The magnetization curve of the spin-½ Heisenberg isosceles triangular tube

Each cell n ∈ ℤ has spins aₙ, bₙ and cₙ of length ½ (ħ = 1), and

H = H₀ − h Sᶻ_total, with H₀ = Σₙ [aₙ·aₙ₊₁ + bₙ·bₙ₊₁ + cₙ·cₙ₊₁ + 1.5 (aₙ·bₙ + bₙ·cₙ) + 2 aₙ·cₙ].

Bound M, the ground state's Sᶻ per cell, for h ≥ 0.

Bounds on energies, M and h are rounded outwards (lower ones down, upper ones up). Widths come from the printed bounds.

Let e(h) be the ground-state energy per cell. At h = 3.2, the translates of

K = a₂·a₃ + b₁·b₂ + c₁·c₂ + 1.5 a₂·b₂ + 1.5 b₂·c₂ + 2 a₂·c₂ − 2.75 aᶻ₂ − 0.45 aᶻ₃ − 0.75 bᶻ₁ − 2.45 bᶻ₂ − 0.5 cᶻ₁ − 2.7 cᶻ₂

add up to H. The lowest sectors of K begin at −3.687 for total Sᶻ = 0 (20 states), −3.7395 for 1 (15), −3.634 for 2 (6) and −2.8 for 3 (1). So e(3.2) ≥ −3.740.

Below, L ≤ e comes in the same way from clusters of up to ten spins, with the best added operator that cancels between translates. These are separate certificates, which are not printed, and L(3.2) = −3.427 improves on the bound from K. A matrix-product state with ⟨H₀⟩ ≤ ε and magnetization m (both rounded safely) gives e ≤ U = ε − hm, rounded up. Reversing all spins shows that M ≥ 0 for h > 0. A ground state at h is a trial state at h′, so (h′ − h)M ≤ U(h) − L(h′), and the best h′ on each side gives the last column. A cluster certificate proves M = 1.5 for h > 4.751.

h | ε | m | U | L | proved M
0 | −2.2246 | 0 | −2.2246 | −2.317 | within ±0.17
0.4 | −2.2154 | 0.0465 | −2.234 | −2.325 | 0 to 0.24
0.8 | −2.1832 | 0.0996 | −2.2628 | −2.357 | 0 to 0.35
1.2 | −2.0537 | 0.2222 | −2.3203 | −2.419 | 0.002 to 0.49
1.6 | −1.8451 | 0.3718 | −2.4399 | −2.535 | 0.10 to 0.58
2 | −1.6209 | 0.5 | −2.6209 | −2.71 | 0.25 to 0.64
2.4 | −1.6102 | 0.5045 | −2.821 | −2.905 | 0.35 to 0.76
2.8 | −1.1184 | 0.6948 | −3.0638 | −3.132 | 0.44 to 0.91
3.2 | −0.4965 | 0.9016 | −3.3816 | −3.427 | 0.62 to 1.06
3.6 | −0.1298 | 1.0095 | −3.764 | −3.809 | 0.84 to 1.16
4 | 0.28 | 1.1173 | −4.1892 | −4.226 | 0.95 to 1.27
4.4 | 0.8081 | 1.2427 | −4.6597 | −4.701 | 1.08 to 1.36
4.8 | 2 | 1.5 | −5.2 | −5.2 | 1.5

The trial magnetization rises at every step of this grid until it saturates.

At h = 2.4, the rows 1.6 and 3.2 give (−2.535 + 2.821)/0.8 ≤ M ≤ (−2.821 + 3.427)/0.8. That interval depends on the cluster (a run of sites in the order a₁, b₁, c₁, a₂, …) as follows.

best of up to three clusters of each length, by the sum of both L | L(1.6) | L(3.2) | M(2.4) | width, as a part of saturation | time
a₁…c₂ | −2.891 | −3.57501 | 0 to 0.95 | 63% | 0.1 s
a₁…a₃ | −2.743 | −3.496 | 0.09 to 0.85 | 51% | 0.2 s
a₁…b₃ | −2.633 | −3.485 | 0.23 to 0.83 | 40% | 0.5 s
a₁…c₃ | −2.57 | −3.467 | 0.31 to 0.81 | 33% | 2 s
first table (up to 10 spins) | −2.535 | −3.427 | 0.35 to 0.76 | 27% | 11 s

The rounded table can't prove an exactly flat plateau, but it limits how wide one can be. A state of magnetization M has ⟨H₀⟩ ≥ L + hM for every row of the first table. To be a ground state it must lie at or below every trial energy, which is possible only between the fields listed here for chosen values of M.

M | ⟨H₀⟩ ≥ | lowest h | highest h
0 | −2.317 | 0 | (−2.0537 + 2.317)/0.2222 ≤ 1.19
1/2 | −1.705 | (−1.705 + 2.0537)/(0.5 − 0.2222) ≥ 1.25 | (−0.4965 + 1.705)/(0.9016 − 0.5) ≤ 3.01
1 | −0.209 | (−0.209 + 1.1184)/(1 − 0.6948) ≥ 2.97 | (0.28 + 0.209)/(1.1173 − 1) ≤ 4.17